23 free fermions in a polyomino of 16 squares

· · A B · ·
· · C D E ·
· · · F G H
I J K L M ·
N · · O P ·

A to P are unit squares. Spinless fermions fill the lowest 23 levels λₙ of the continuum −∇² in their union, which has hard walls. Bound each level and the total energy. Which level is sin πx sin πy?

Bounds are rounded outwards (lower ones down, upper ones up). Gaps and percentages come from the printed bounds.

With area 16, the Li–Yau bound on the sum is 2π×23²/16 ≥ 207.7. Cutting the region into rectangles, and freeing each side that isn't entirely wall, lowers every level. A rectangle's levels are π² times the sum of (half-waves/length)² along x and y:

piece | size | hard on | levels/π²
ABCD | 2×2 | left, top | (1/4)² + (1/4)² = 1/8; (1/4)² + (3/4)² = 5/8; (3/4)² + (1/4)² = 5/8; (3/4)² + (3/4)² = 9/8; (1/4)² + (5/4)² = 13/8; (5/4)² + (1/4)² = 13/8; too high: (3/4)² + (5/4)² = 17/8
E | 1×1 | right, top | (1/2)² + (1/2)² = 1/2; too high: (1/2)² + (3/2)² = 5/2
FG | 2×1 | left | (1/4)² + 0 = 1/16; (3/4)² + 0 = 9/16; (1/4)² + 1 = 17/16; (3/4)² + 1 = 25/16; (5/4)² + 0 = 25/16; too high: (5/4)² + 1 = 41/16
H | 1×1 | right, bottom, top | (1/2)² + 1 = 5/4; too high: (3/2)² + 1 = 13/4
IN | 1×2 | left, bottom, top | (1/2)² + (1/2)² = 1/2; (1/2)² + 1 = 5/4; too high: (1/2)² + (3/2)² = 5/2
JK | 2×1 | bottom, top | 0 + 1 = 1; (1/2)² + 1 = 5/4; too high: 1 + 1 = 2
LMOP | 2×2 | right, bottom | (1/4)² + (1/4)² = 1/8; (1/4)² + (3/4)² = 5/8; (3/4)² + (1/4)² = 5/8; (3/4)² + (3/4)² = 9/8; (1/4)² + (5/4)² = 13/8; (5/4)² + (1/4)² = 13/8; too high: (3/4)² + (5/4)² = 17/8

Hard partitions raise every level:

piece | size | levels/π²
AC | 1×2 | 1 + (1/2)² = 5/4; 1 + 1 = 2; too high: 1 + (3/2)² = 13/4
B, H, N | 1×1 | 1 + 1 = 2; too high: 1 + 2² = 5
DEFGLMOP | 2×4 | (1/2)² + (1/4)² = 5/16; (1/2)² + (1/2)² = 1/2; (1/2)² + (3/4)² = 13/16; 1 + (1/4)² = 17/16; (1/2)² + 1 = 5/4; 1 + (1/2)² = 5/4; 1 + (3/4)² = 25/16; (1/2)² + (5/4)² = 29/16; 1 + 1 = 2; (3/2)² + (1/4)² = 37/16; (1/2)² + (3/2)² = 5/2; (3/2)² + (1/2)² = 5/2; 1 + (5/4)² = 41/16; (3/2)² + (3/4)² = 45/16; too high: 1 + (3/2)² = 13/4
IJK | 3×1 | (1/3)² + 1 = 10/9; (2/3)² + 1 = 13/9; 1 + 1 = 2; (4/3)² + 1 = 25/9; too high: (5/3)² + 1 = 34/9

Crouzeix–Raviart levels μₙ on triangles of diameter at most h give 1/λₙ ≤ 1/μₙ + (0.1893h)² (Liu). This proves λ₂₇ ≥ 29.4, which lets the Lehmann–Goerisch method turn 26 piecewise polynomial Ritz functions into lower bounds. Level by level, there are four lower bounds and two upper ones:

n | ≥ cut | ≥ enclosing 6×5 box | ≥ Liu | ≥ Lehmann | ≤ Ritz | ≤ partitioned
1 | 0.61 | 0.66 | 2.59 | 2.6226 | 2.6227 | 3.09
2 | 1.23 | 1.49 | 3.91 | 3.9571 | 3.9572 | 4.94
3 | 1.23 | 1.85 | 5.19 | 5.2362 | 5.2363 | 8.02
4 | 4.93 | 2.67 | 7.78 | 7.8593 | 7.8594 | 10.49
5 | 4.93 | 2.86 | 8.23 | 8.3724 | 8.3726 | 10.97
6 | 5.55 | 3.82 | 9.24 | 9.3874 | 9.3876 | 12.34
7 | 6.16 | 4.04 | 10.10 | 10.2718 | 10.2720 | 12.34
8 | 6.16 | 4.64 | 11.29 | 11.4394 | 11.4395 | 12.34
9 | 6.16 | 4.78 | 11.81 | 11.9722 | 11.9724 | 14.26
10 | 6.16 | 5.96 | 12.19 | 12.3496 | 12.3497 | 15.43
11 | 9.86 | 6.02 | 12.77 | 12.9381 | 12.9383 | 17.89
12 | 10.48 | 6.59 | 14.51 | 14.7327 | 14.7328 | 19.74
13 | 11.10 | 7.24 | 15.41 | 15.6505 | 15.6506 | 19.74
14 | 11.10 | 7.41 | 15.89 | 16.1540 | 16.1542 | 19.74
15 | 12.33 | 7.93 | 17.26 | 17.5689 | 17.5692 | 19.74
16 | 12.33 | 8.43 | 17.70 | 18.0268 | 18.0271 | 19.74
17 | 12.33 | 8.78 | 19.35 | 19.7391 | 19.7393 | 19.74
18 | 15.42 | 10.14 | 20.55 | 20.9878 | 20.9883 | 22.83
19 | 15.42 | 10.26 | 21.07 | 21.5682 | 21.5690 | 24.68
20 | 16.03 | 10.40 | 21.92 | 22.3985 | 22.4001 | 24.68
21 | 16.03 | 10.70 | 22.81 | 23.3311 | 23.3327 | 25.30
22 | 16.03 | 10.96 | 23.99 | 24.5778 | 24.5807 | 27.42
23 | 16.03 | 11.44 | 24.69 | 25.2552 | 25.2590 | 27.76

Below, bracketing sums the cut and partitioned columns, and the finer Liu row and the last row sum theirs. The other rows are separate runs. Rows with a polynomial degree use Lehmann–Goerisch and Ritz, on meshes that are plain or graded towards the re-entrant corners. Liu's totals are compared with the last upper bound.

method | size | total ≥ | total ≤ | gap/upper | time
bracketing | 7 and 6 pieces | 217 | 394 | 45% | –
Liu, h = 0.50 | 358 edges | 264.2 | – | 21% | 70 ms
Liu, h = 0.13 | 6040 edges | 330.2 | – | 1.8% | 0.7 s
degree 2 | 103 functions | no bound, as Ritz value 26 is 33.78 | 375.4 | – | 8 ms
degree 3 | 250 functions | 314 | 340 | 7.6% | 30 ms
degree 3, graded | 964 functions | 329.8 | 337.5 | 2.3% | 90 ms
degree 5, graded | 4796 functions | 336.396 | 336.411 | 0.0045% | 0.5 s

The function sin πx sin πy vanishes on every grid line, so 2π² = 19.739… is an exact level. Only the enclosure of λ₁₇ contains it, so it is that level, and simple. It has 16 nodal domains, where Courant's theorem allows 17.